Five spins coupled to three boson modes

X and Z are Pauli matrices, a string is a product of them, and a₁, a₂ and a₃ annihilate bosons. Enclose the lowest eigenvalue E₀ of
  (a) H = Z₃Z₅ − 3X₁ − X₂ − 4X₃ − 4X₄ − 4X₅ + 2a₁†a₁ + (a₁ + a₁†)(Z₁ + Z₂ + 2Z₃ + Z₅) + a₂†a₂ + (a₂ + a₂†)(Z₁ + 2Z₃ + Z₅) + 2a₃†a₃ + (a₃ + a₃†)(−Z₂ + Z₃ + 2Z₄)
  (b) H = −Z₃Z₅ − 2X₁ − 3X₂ − 3X₃ − 3X₄ − 3X₅ + a₁†a₁ + (a₁ + a₁†)(Z₁ + Z₂ + Z₃ + Z₅) + 2a₂†a₂ + (a₂ + a₂†)(Z₁ + Z₃ + Z₅) + a₃†a₃ + (a₃ + a₃†)(Z₂ + Z₃ + 2Z₄)
  (c) H = −Z₃Z₅ − 3X₁ − 3X₂ − X₃ − X₄ − 2X₅ + a₁†a₁ + (a₁ + a₁†)(Z₁ + Z₂ + Z₃ + Z₅) + a₂†a₂ + (a₂ + a₂†)(Z₁ − Z₃ + 2Z₅) + a₃†a₃ + (a₃ + a₃†)(−Z₂ + Z₃ + Z₄)

Bounds are rounded outwards (lower ones down, upper ones up). Percentages come from the rounded numbers as printed.

(a) A mode of frequency ω that couples to a spin operator Q has ωa†a + (a + a†)Q = ω(a + Q/ω)†(a + Q/ω) − Q²/ω. The first term is nonnegative, and is dropped. Here Q²/ω is
  (Z₁ + Z₂ + 2Z₃ + Z₅)²/2 = 7/2 + Z₁Z₂ + 2Z₁Z₃ + Z₁Z₅ + 2Z₂Z₃ + Z₂Z₅ + 2Z₃Z₅, for a₁
  (Z₁ + 2Z₃ + Z₅)²/1 = 6 + 4Z₁Z₃ + 2Z₁Z₅ + 4Z₃Z₅, for a₂
  (−Z₂ + Z₃ + 2Z₄)²/2 = 3 − Z₂Z₃ − 2Z₂Z₄ + 2Z₃Z₄, for a₃
so H ≥ −25/2 + K, with K = −5Z₃Z₅ − 3X₁ − X₂ − 4X₃ − 4X₄ − 4X₅ − Z₁Z₂ − 6Z₁Z₃ − 3Z₁Z₅ − Z₂Z₃ − Z₂Z₅ + 2Z₂Z₄ − 2Z₃Z₄. On any set of mutually anticommuting strings P, Σ⟨P⟩² ≤ 1, because the operator Σ⟨P⟩P has the mean Σ⟨P⟩² and squares to that same number. These inequalities can be added with weights. The weighted sets
  1 × {X₁, Z₁Z₂}
  1 × {X₂, Z₁Z₂}
  8 × {X₁, Z₁Z₃}
  5 × {X₃, Z₁Z₃}
  2 × {X₂, Z₂Z₃}
  5 × {X₄, Z₂Z₄}
  5 × {X₄, Z₃Z₄}
  6 × {X₅, Z₁Z₅}
  2 × {X₅, Z₂Z₅}
  7 × {Z₃Z₅, X₃}
  3 × {Z₃Z₅, X₅}
add up to 10⟨Z₃Z₅⟩² + 9⟨X₁⟩² + 3⟨X₂⟩² + 12⟨X₃⟩² + 10⟨X₄⟩² + 11⟨X₅⟩² + 2⟨Z₁Z₂⟩² + 13⟨Z₁Z₃⟩² + 6⟨Z₁Z₅⟩² + 2⟨Z₂Z₃⟩² + 2⟨Z₂Z₅⟩² + 5⟨Z₂Z₄⟩² + 5⟨Z₃Z₄⟩² ≤ 45. By Cauchy–Schwarz, with each squared coupling divided by its coefficient in that sum,
  ⟨K⟩² ≤ 45·(25/10 + 9/9 + 1/3 + 16/12 + 16/10 + 16/11 + 1/2 + 36/13 + 9/6 + 1/2 + 1/2 + 4/5 + 4/5) = 200649/286,
so E₀ ≥ −38.9872.

For an upper bound, give the spins (⟨Z⟩, ⟨X⟩) = (−0.96, 0.28), (−0.96, 0.28), (−0.96, 0.28), (0, 1), (−0.96, 0.28), so that ⟨Q⟩ is −4.8 for a₁, −3.84 for a₂ and 0 for a₃. A coherent state with a = −⟨Q⟩/ω adds −⟨Q⟩²/ω, and ⟨H⟩ = (−0.96)·(−0.96) − 3·0.28 − 0.28 − 4·0.28 − 4 − 4·0.28 − 0.5·23.04 − 14.7456 = −32.704.

Hence −38.9872 ≤ E₀ ≤ −32.704, a gap of 19% of the trial energy's depth below the mean over all spin states with no bosons (at 0).

(b) Here Q²/ω is
  (Z₁ + Z₂ + Z₃ + Z₅)²/1 = 4 + 2Z₁Z₂ + 2Z₁Z₃ + 2Z₁Z₅ + 2Z₂Z₃ + 2Z₂Z₅ + 2Z₃Z₅, for a₁
  (Z₁ + Z₃ + Z₅)²/2 = 3/2 + Z₁Z₃ + Z₁Z₅ + Z₃Z₅, for a₂
  (Z₂ + Z₃ + 2Z₄)²/1 = 6 + 2Z₂Z₃ + 4Z₂Z₄ + 4Z₃Z₄, for a₃
so H ≥ −23/2 + K, with K = −4Z₃Z₅ − 2X₁ − 3X₂ − 3X₃ − 3X₄ − 3X₅ − 2Z₁Z₂ − 3Z₁Z₃ − 3Z₁Z₅ − 4Z₂Z₃ − 2Z₂Z₅ − 4Z₂Z₄ − 4Z₃Z₄. The weighted sets
  1 × {X₁, Z₁Z₂}
  1 × {X₂, Z₁Z₂}
  3 × {X₁, Z₁Z₃}
  4 × {X₂, Z₂Z₃}
  4 × {X₄, Z₂Z₄}
  2 × {X₃, Z₃Z₄}
  2 × {X₄, Z₃Z₄}
  3 × {X₅, Z₁Z₅}
  2 × {X₅, Z₂Z₅}
  3 × {Z₃Z₅, X₃}
  1 × {Z₃Z₅, X₅}
add up to 4⟨Z₃Z₅⟩² + 4⟨X₁⟩² + 5⟨X₂⟩² + 5⟨X₃⟩² + 6⟨X₄⟩² + 6⟨X₅⟩² + 2⟨Z₁Z₂⟩² + 3⟨Z₁Z₃⟩² + 3⟨Z₁Z₅⟩² + 4⟨Z₂Z₃⟩² + 2⟨Z₂Z₅⟩² + 4⟨Z₂Z₄⟩² + 4⟨Z₃Z₄⟩² ≤ 26. By Cauchy–Schwarz,
  ⟨K⟩² ≤ 26·(16/4 + 4/4 + 9/5 + 9/5 + 9/6 + 9/6 + 4/2 + 9/3 + 9/3 + 16/4 + 4/2 + 16/4 + 16/4) = 4368/5,
so E₀ ≥ −41.0568.

For an upper bound, give the spins (⟨Z⟩, ⟨X⟩) = (0.96, 0.28), (0.96, 0.28), (0.96, 0.28), (0.96, 0.28), (0.96, 0.28), so that ⟨Q⟩ is 3.84 for a₁, 2.88 for a₂ and 3.84 for a₃. Then ⟨H⟩ = −0.96·0.96 − 2·0.28 − 3·0.28 − 3·0.28 − 3·0.28 − 3·0.28 − 14.7456 − 0.5·8.2944 − 14.7456 = −38.48.

Hence −41.0568 ≤ E₀ ≤ −38.48, a gap of 6.7% of the trial energy's depth below the mean over all spin states with no bosons (at 0).

(c) Here Q²/ω is
  (Z₁ + Z₂ + Z₃ + Z₅)²/1 = 4 + 2Z₁Z₂ + 2Z₁Z₃ + 2Z₁Z₅ + 2Z₂Z₃ + 2Z₂Z₅ + 2Z₃Z₅, for a₁
  (Z₁ − Z₃ + 2Z₅)²/1 = 6 − 2Z₁Z₃ + 4Z₁Z₅ − 4Z₃Z₅, for a₂
  (−Z₂ + Z₃ + Z₄)²/1 = 3 − 2Z₂Z₃ − 2Z₂Z₄ + 2Z₃Z₄, for a₃
so H ≥ −13 + K, with K = Z₃Z₅ − 3X₁ − 3X₂ − X₃ − X₄ − 2X₅ − 2Z₁Z₂ − 6Z₁Z₅ − 2Z₂Z₅ + 2Z₂Z₄ − 2Z₃Z₄. The weighted sets
  3 × {X₁, Z₁Z₂}
  1 × {X₂, Z₁Z₂}
  4 × {X₂, Z₂Z₄}
  1 × {X₃, Z₃Z₄}
  3 × {X₄, Z₃Z₄}
  6 × {X₁, Z₁Z₅}
  6 × {X₅, Z₁Z₅}
  4 × {X₂, Z₂Z₅}
  2 × {Z₃Z₅, X₃}
add up to 2⟨Z₃Z₅⟩² + 9⟨X₁⟩² + 9⟨X₂⟩² + 3⟨X₃⟩² + 3⟨X₄⟩² + 6⟨X₅⟩² + 4⟨Z₁Z₂⟩² + 12⟨Z₁Z₅⟩² + 4⟨Z₂Z₅⟩² + 4⟨Z₂Z₄⟩² + 4⟨Z₃Z₄⟩² ≤ 30. By Cauchy–Schwarz,
  ⟨K⟩² ≤ 30·(1/2 + 9/9 + 9/9 + 1/3 + 1/3 + 4/6 + 4/4 + 36/12 + 4/4 + 4/4 + 4/4) = 325,
so E₀ ≥ −13 − 5√13 ≥ −31.0278.

For an upper bound, give the spins (⟨Z⟩, ⟨X⟩) = (−0.96, 0.28), (−0.96, 0.28), (1, 0), (0.96, 0.28), (−1, 0), so that ⟨Q⟩ is −1.92 for a₁, −3.96 for a₂ and 2.92 for a₃. Then ⟨H⟩ = 1 − 3·0.28 − 3·0.28 − 0.28 − 3.6864 − 15.6816 − 8.5264 = −28.8544.

Hence −31.0278 ≤ E₀ ≤ −28.8544, a gap of 7.5% of the trial energy's depth below the mean over all spin states with no bosons (at 0).